The hyperfine ground state of a copper complex with 22 nuclei

A spin 1/2, S₁, has H = Σ A S₁·I (model values, MHz) with 1 × ⁶³Cu (I = 3/2, A = 50), 2 × ³¹P (I = 1/2, A = 30), 4 × ¹H (I = 1/2, A = 15), 1 × ¹H (I = 1/2, A = 10), 8 × ³¹P (I = 1/2, A = 5), 2 × ¹⁴N (I = 1, A = 3), 2 × ¹⁴N (I = 1, A = 2) and 2 × ¹H (I = 1/2, A = −20). Bound the lowest energy E₀.

Bounds are rounded outwards (lower ones down, upper ones up), term by term in the sums for δ. Errors come from the printed bounds.

E₀ is at least the sum of the minima of H's parts, and for spins a ≤ b a dot product lies between −a(b+1) and ab. Nucleus by nucleus, E₀ ≥ −50×(1/2)×(3/2 + 1) − 2×30×(1/2)×(1/2 + 1) − 4×15×(1/2)×(1/2 + 1) − 10×(1/2)×(1/2 + 1) − 8×5×(1/2)×(1/2 + 1) − 2×3×(1/2)×(1 + 1) − 2×2×(1/2)×(1 + 1) − 2×20×(1/2)×(1/2) = −210.

Call the groups' total spins S₂ to S₉. A star of bonds has no sign problem, so by Perron–Frobenius the ground state has each at its largest size, K = 3/2 for S₂, 2×1/2 = 1 for S₃, 4×1/2 = 2 for S₄, 1/2 for S₅, 8×1/2 = 4 for S₆, 2×1 = 2 for S₇, 2×1 = 2 for S₈ and 2×1/2 = 1 for S₉. Lieb–Mattis gives its total spin, S = |3/2 + 1 + 2 + 1/2 + 4 + 2 + 2 − 1 − 1/2| = 23/2. The collinear state gives E₀ ≤ −(1/2)×(50×3/2 + 30×1 + 15×2 + 10×1/2 + 5×4 + 3×2 + 2×2 + 20×1) = −95, and group by group E₀ ≥ −50×(1/2)×(3/2 + 1) − 30×(1/2)×(1 + 1) − 15×(1/2)×(2 + 1) − 10×(1/2)×(1/2 + 1) − 5×(1/2)×(4 + 1) − 3×(1/2)×(2 + 1) − 2×(1/2)×(2 + 1) − 20×(1/2)×1 = −152.5.

Slice the couplings into nested layers, each with one coupling to a sum of spins S(…):
  20 S₁·S₂ ≥ −20×(1/2)×(3/2 + 1) = −25
  15 S₁·S(2,3) ≥ −15×(1/2)×(5/2 + 1) = −26.25
  5 S₁·S(2,3,4) ≥ −5×(1/2)×(9/2 + 1) = −13.75
  5 S₁·S(2,3,4,5) ≥ −5×(1/2)×(5 + 1) = −15
  2 S₁·S(2…6) ≥ −2×(1/2)×(9 + 1) = −10
  S₁·S(2…7) ≥ −1×(1/2)×(11 + 1) = −6
  2 S₁·S(2…8) ≥ −2×(1/2)×(13 + 1) = −14
  −20 S₁·S₉ ≥ −20×(1/2)×1 = −10
So E₀ ≥ −120.

The negative couplings give at least −10, and the positive ones can be treated better. For spin 1/2 and A > 0 the ground state has every group up and the central spin down, mixed with single flip-flops. Its energy is −ΣAK/2 − δ, where the secular equation reads δ = Σ A²K/(2ΣAK + 2δ − A). Here 2ΣAK = 340 and A²K = 50²×3/2 = 3750, 30²×1 = 900, 15²×2 = 450, 10²×1/2 = 50, 5²×4 = 100, 3²×2 = 18, 2²×2 = 8. The right side falls with δ, so upper and lower bounds alternate, starting from half the largest A:
  δ ≤ 25 gives δ ≥ 3750/340 + 900/360 + 450/375 + 50/380 + 100/385 + 18/387 + 8/388 ≥ 11.02 + 2.5 + 1.2 + 0.13 + 0.25 + 0.04 + 0.02 = 15.16
  δ ≥ 15.16 gives δ ≤ 3750/320.32 + 900/340.32 + 450/355.32 + 50/360.32 + 100/365.32 + 18/367.32 + 8/368.32 ≤ 11.71 + 2.65 + 1.27 + 0.14 + 0.28 + 0.05 + 0.03 = 16.13
  δ ≤ 16.13 gives δ ≥ 3750/322.26 + 900/342.26 + 450/357.26 + 50/362.26 + 100/367.26 + 18/369.26 + 8/370.26 ≥ 11.636 + 2.629 + 1.259 + 0.138 + 0.272 + 0.048 + 0.021 = 16.003
  δ ≥ 16.003 gives δ ≤ 3750/322.006 + 900/342.006 + 450/357.006 + 50/362.006 + 100/367.006 + 18/369.006 + 8/370.006 ≤ 11.646 + 2.632 + 1.261 + 0.139 + 0.273 + 0.049 + 0.022 = 16.022
So E₀ ≥ −10 − (340/4 + 16.022) = −111.022.

From above, couple spins of sizes a and b to c (a ⊗ b → c), step by step. In a coupled state Sᵢ acts as gᵢS(X) (projection theorem), with g = 1 at first. Joining X to Y adds the energy G times the product S(X)·S(Y), where G = Σ A gᵢgⱼ over the bonds between them:
  Align S(2,3,4) to 9/2: g = 2/9 for spin 1, 1/3 for spin 3/2 and 4/9 for spin 2.
  Align S(6,7,8) to 8: g = 1/4 for spin 2 and 1/2 for spin 4.
  S₁ with S(2,3,4), 1/2 ⊗ 9/2 → 4: product (20 − 0.75 − 24.75)/2 = −2.75, G = 50×(1/3) + 30×(2/9) + 15×(4/9) = 30, energy −82.5; g scales by (0.75 − 2.75)/20 = −1/10 and 11/10.
  S(1,2,3,4) with S₅, 4 ⊗ 1/2 → 9/2: product (24.75 − 20 − 0.75)/2 = 2, G = 10×(−1/10) = −1, energy −2; g scales by (20 + 2)/24.75 = 8/9 and 1/9.
  S(1…5) with S₉, 9/2 ⊗ 1 → 7/2: product (15.75 − 24.75 − 2)/2 = −5.5, G = −20×(−4/45) = 16/9, energy −88/9; g scales by (24.75 − 5.5)/15.75 = 11/9 and −2/9.
  S(1…5,9) with S(6,7,8), 7/2 ⊗ 8 → 23/2: product (143.75 − 15.75 − 72)/2 = 28, G = 5×(−44/405)×(1/2) + 3×(−44/405)×(1/4) + 2×(−44/405)×(1/4) = −11/27, energy −308/27.
So E₀ ≤ −82.5 − 2 − 88/9 − 308/27 = −5707/54, with S = 23/2.

Diagonalizing 145 states certifies −110.50 ≤ E₀ ≤ −110.49 MHz. Measured from the upper end, and relative to the 15.49 that it gains below the collinear state, the errors are 642% for nuclei, 271% for groups, 61% for layers, 3.4% for δ and 31% for the coupled state. At total Sᶻ = 23/2, ⟨Sᶻ⟩ ≈ −0.408 for S₁, 1.390 for S₂, 0.960 for S₃, 1.965 for S₄, 0.495 for S₅, 3.986 for S₆, 1.997 for S₇, 1.999 for S₈ and −0.883 for S₉, which add up to it apart from rounding.